Closed-form bounds for an open chain of 13 sites in the Hubbard model

The 13 sites have one orbital each, and the 12 bonds are 1–2–…–13. The Hamiltonian is H = −t Σ hᵢⱼ + U Σ nᵢ↑nᵢ↓, where hᵢⱼ = Σσ (c†ᵢσ cⱼσ + h.c.) hops along a bond. Here t = 1 and U = 2.4, so energies are in units of t.

We bracket E₀, the lowest energy of this finite lattice model with 13 electrons, from the bond graph and its spectrum. Working figures are rounded, while bounds come from interval arithmetic.

Bounds are rounded outwards (lower ones down, upper ones up), and working figures to the nearest. Gaps and percentages come from the printed bounds.

The graph is bipartite, with the seven sites 1, 3, 5, 7, 9, 11 and 13 on one sublattice and six on the other, so by Lieb's theorem the ground state has spin 1/2. Its adjacency matrix A has one zero eigenvalue, and the others are ±x, where y = x² solves y⁶ − 12y⁵ + 55y⁴ − 120y³ + 126y² − 56y + 7 = 0. So x = 1.9499, 1.8019, 1.5637, 1.2470, 0.8678 and 0.4450. Dropping the repulsion gives E₀ ≥ −2Σx ≥ −15.751.

At half filling the repulsion equals 1.2Σ(nᵢ − 1)². Shared equally among each site's bonds, it leaves 12 dimers, whose lowest states are singlets at w/2 − √(w²/4 + 4), with w the mean of 2.4/degree over the two ends.

degrees | bonds | w | energy ≥
1 and 2 | 2 | 9/5 | −1.2932
2 and 2 | 10 | 6/5 | −1.4881

These add up to −17.4674, worse than dropping the repulsion. Give each site all of its repulsion and half of each hop. Its d neighbours act as one orbital with hopping √d/2, so that star's lowest energy is 0.6 − √(0.36 + d). With two of degree 1 and 11 of degree 2, E₀ ≥ −2×0.5662 − 11×0.9363 = −11.4317.

Langer and Mattis's bound splits H − 7.8 by spin, into two copies of Tσ + 0.6Σsᵢ(nᵢσ − ½), where Tσ is one spin's hopping and sᵢ = 2nᵢ,−σ − 1 = ±1 is conserved. With s the diagonal matrix of those signs, each is at least −½tr√(A² + 0.36 − 0.6(As + sA)). Changing sign on one sublattice reverses only the last term, so by concavity it can be dropped:
E₀ ≥ 7.8 − tr√(A² + 0.36) ≈ 7.8 − 2(2.0401 + 1.8992 + 1.6749 + 1.3838 + 1.0550 + 0.7470) − 0.6 = −10.4000, and the certified bound is E₀ ≥ −10.400.

For upper bounds, let the two spins fill the negative levels of −A with opposite staggered potentials ±Δ. At Δ = 0.6, with ω = √(x² + Δ²), each eigenvalue ±x contributes −x²/ω to the hopping energy and Δ/ω to the total staggered moment.

x | eigenvalues | ω | x²/ω | Δ/ω
1.9499 | 2 | 2.0401 | 1.8637 | 0.2941
1.8019 | 2 | 1.8992 | 1.7096 | 0.3159
1.5637 | 2 | 1.6749 | 1.4599 | 0.3582
1.2470 | 2 | 1.3838 | 1.1237 | 0.4336
0.8678 | 2 | 1.0550 | 0.7138 | 0.5687
0.4450 | 2 | 0.7470 | 0.2651 | 0.8032
0.0000 | 1 | 0.6000 | 0.0000 | 1.0000

The hopping energy is −14.2716, and the moment per site is m = 0.50365. Each site's double occupancy is (1 − mᵢ²)/4, and uneven moments only lower the total, so this spin-density wave's repulsion is at most 7.8(1 − m²) ≈ 5.8214, and E₀ ≤ −8.450. A self-consistent unrestricted determinant reaches −8.482, with |n↑ − n↓| = 0.67 (1, 13), 0.50 (3, 11), 0.48 (5, 9), 0.47 (4, 6, 7, 8, 10) and 0.45 (2, 12) on the sites in brackets.

A product of singlets puts the two-electron ground state on 2–3, 4–5, 6–7, 8–9, 10–11 and 12–13 (1.2 − √5.44 = −1.1324 each), and leaves one electron on site 1. The other six bonds average to zero, so E₀ ≤ −6.794.

With the unrestricted determinant, −10.400 ≤ E₀ ≤ −8.482, a gap of 23% of that state's binding energy from separate sites. The ground state is also a trial state at any other U′, with energy E₀ + (U′ − 2.4)D, where D = Σ⟨nᵢ↑nᵢ↓⟩. Langer and Mattis's bound is −15.751 at U′ = 0 and −5.774 at U′ = 7, so (−5.774 + 8.482)/4.6 ≤ D ≤ (−8.482 + 15.751)/2.4. The mean double occupancy D/13 therefore lies between 0.045 and 0.233.